Do 5dσ and 5fσ cross in SiH¹⁴⁺?

An electron in ℝ³ has H = −½Δ − 14/r_A − 1/r_B in atomic units, with A and B fixed R apart. In ξ = (r_A+r_B)/R and η = (r_B−r_A)/R, the level 5dσ has axial angular momentum m = 0, 2 nodes in ξ and 2 nodes in η, and 5fσ has m = 0, one node in ξ and 3 nodes in η (the names are those of the united atom). Are their energies E(R) ever equal?

Bounds are rounded outwards (lower ones down, upper ones up). The column "apart by at least" and the percentage come from the printed bounds.

5dσ starts from charge 15's 5d as −9/2 − (12/25)R². 3sσ, 4pσ and 5dσ never cross, so at large R they end at −98/9 (n = 3 on A), −49/8 (n = 4 on A) and −98/25 (n = 5 on A), 5dσ with parabolic numbers n₁ = 2, n₂ = 2. There it is about −98/25 − 1/R.
5fσ starts from charge 15's 5f as −9/2 − (4/25)R². 2sσ, 3pσ, 4dσ and 5fσ never cross, so at large R they end at −49/2 (n = 2 on A), −98/9 (n = 3 on A), −49/8 (n = 4 on A) and −98/25 (n = 5 on A), 5fσ with parabolic numbers n₁ = 1, n₂ = 3. There it is about −98/25 − 1/R − 15/(14R²).
These series put 5dσ lower at small R and 5fσ lower at large R.

With E = −2p²/R², 2r_Ar_B(H−E) is the sum of X = −∂(ξ²−1)∂ + p²(ξ²−1) − 15Rξ on ξ > 1 and Y = −∂(1−η²)∂ + p²(1−η²) − 13Rη on |η| < 1. 5dσ pairs X's third eigenvalue α with Y's third β, and 5fσ the second with the fourth. As α + β grows with p and vanishes at the level, a level is above a trial energy exactly when its α + β > 0 there. On Laguerre and Legendre series, X and Y are diagonal plus a sum of squares. Dropping the squares beyond a cut gives exact floors under α and β, and zeroing the coefficients beyond it gives ceilings.
At R = 0.5 and p = 0.757, 5dσ has α ≤ −7.39 and β ≤ 7.32, so α + β ≤ −0.07; 5fσ has α ≥ −12.63 and β ≥ 12.76, so α + β ≥ 0.13. So 5dσ < −2(0.757/0.5)² < 5fσ.
At R = 0.9 and p = 1.37, 5dσ has α ≥ −9.0 and β ≥ 9.2, so α + β ≥ 0.2; 5fσ has α ≤ −14.68 and β ≤ 14.53, so α + β ≤ −0.15. So 5fσ < −2(1.37/0.9)² < 5dσ.
Hence they cross between 0.5 and 0.9. At 0.9, cuts at N Laguerre and L Legendre terms give:
N | L | 5fσ | 5dσ | apart by at least | time
4 | 5 | [−5.19, −4.47] | [−4.84, −4.41] | overlap | 10 ms
4 | 7 | [−4.711, −4.670] | [−4.556, −4.481] | 0.114 | 10 ms
5 | 9 | [−4.689, −4.688] | [−4.551, −4.550] | 0.137 | 10 ms

Bisecting [0.5, 0.9], with cuts that enclose each level to 1/30 of their difference before rounding:
R | 5dσ | 5fσ | lower | N, L (each the larger of the two levels')
0.7 | [−4.6094, −4.6093] | [−4.6070, −4.6069] | 5dσ | 5, 9
0.8 | [−4.584, −4.582] | [−4.648, −4.646] | 5fσ | 5, 8
0.75 | [−4.598, −4.596] | [−4.627, −4.626] | 5fσ | 5, 8
0.72 | [−4.605, −4.604] | [−4.615, −4.614] | 5fσ | 5, 8
0.71 | [−4.6071, −4.6070] | [−4.6108, −4.6106] | 5fσ | 5, 8
0.705 | [−4.60825, −4.60822] | [−4.60881, −4.60879] | 5fσ | 6, 9
0.702 | [−4.6090, −4.6089] | [−4.6077, −4.6076] | 5dσ | 5, 9
0.704 | [−4.608463, −4.608461] | [−4.608427, −4.608426] | 5dσ | 6, 10
A crossing lies in [0.704, 0.705], a range of 0.14%. The product RE falls as R grows, by the virial theorem, so the energy there is between 0.705×(−4.6083)/0.704 ≥ −4.615 and 0.704×(−4.6084)/0.705 ≤ −4.601, using long cuts for 5dσ's floor at 0.705 and its ceiling at 0.704.

There, uncertified, 5dσ has kinetic energy 4.45, ⟨ξ⟩ = 2.63 and ⟨η⟩ = −0.25 in its eigenfunctions of X and Y, and 5fσ has 4.87, 3.05 and −0.23, so the slopes differ by 0.42/0.704 ≈ 0.60. Both have m = 0, yet the non-crossing rule fails, because α is a further conserved quantity: about −8.33 for 5dσ and −13.5 for 5fσ.

Since RE falls, on a stretch [x, y] the difference 5dσ − 5fσ is at least (y × 5dσ's floor at y − x × 5fσ's ceiling at x)/y:
on [1.902, 2], (1.902×4.58 − 2×4.32)/2 ≥ 0.0355;
on [1.803, 1.902], (1.803×4.62 − 1.902×4.33)/1.902 ≥ 0.0495;
on [1.704, 1.803], (1.704×4.65 − 1.803×4.35)/1.803 ≥ 0.0446;
on [1.606, 1.704], (1.606×4.68 − 1.704×4.36)/1.704 ≥ 0.0508;
on [1.511, 1.606], (1.511×4.71 − 1.606×4.38)/1.606 ≥ 0.0513;
on [1.421, 1.511], (1.421×4.73 − 1.511×4.4)/1.511 ≥ 0.0482;
on [1.338, 1.421], (1.338×4.75 − 1.421×4.42)/1.421 ≥ 0.0525;
on [0.9, 0.918], (0.9×4.68 − 0.918×4.55)/0.918 ≥ 0.0382.
With 9 more such stretches, not shown, that excludes a crossing from 0.9 to 2.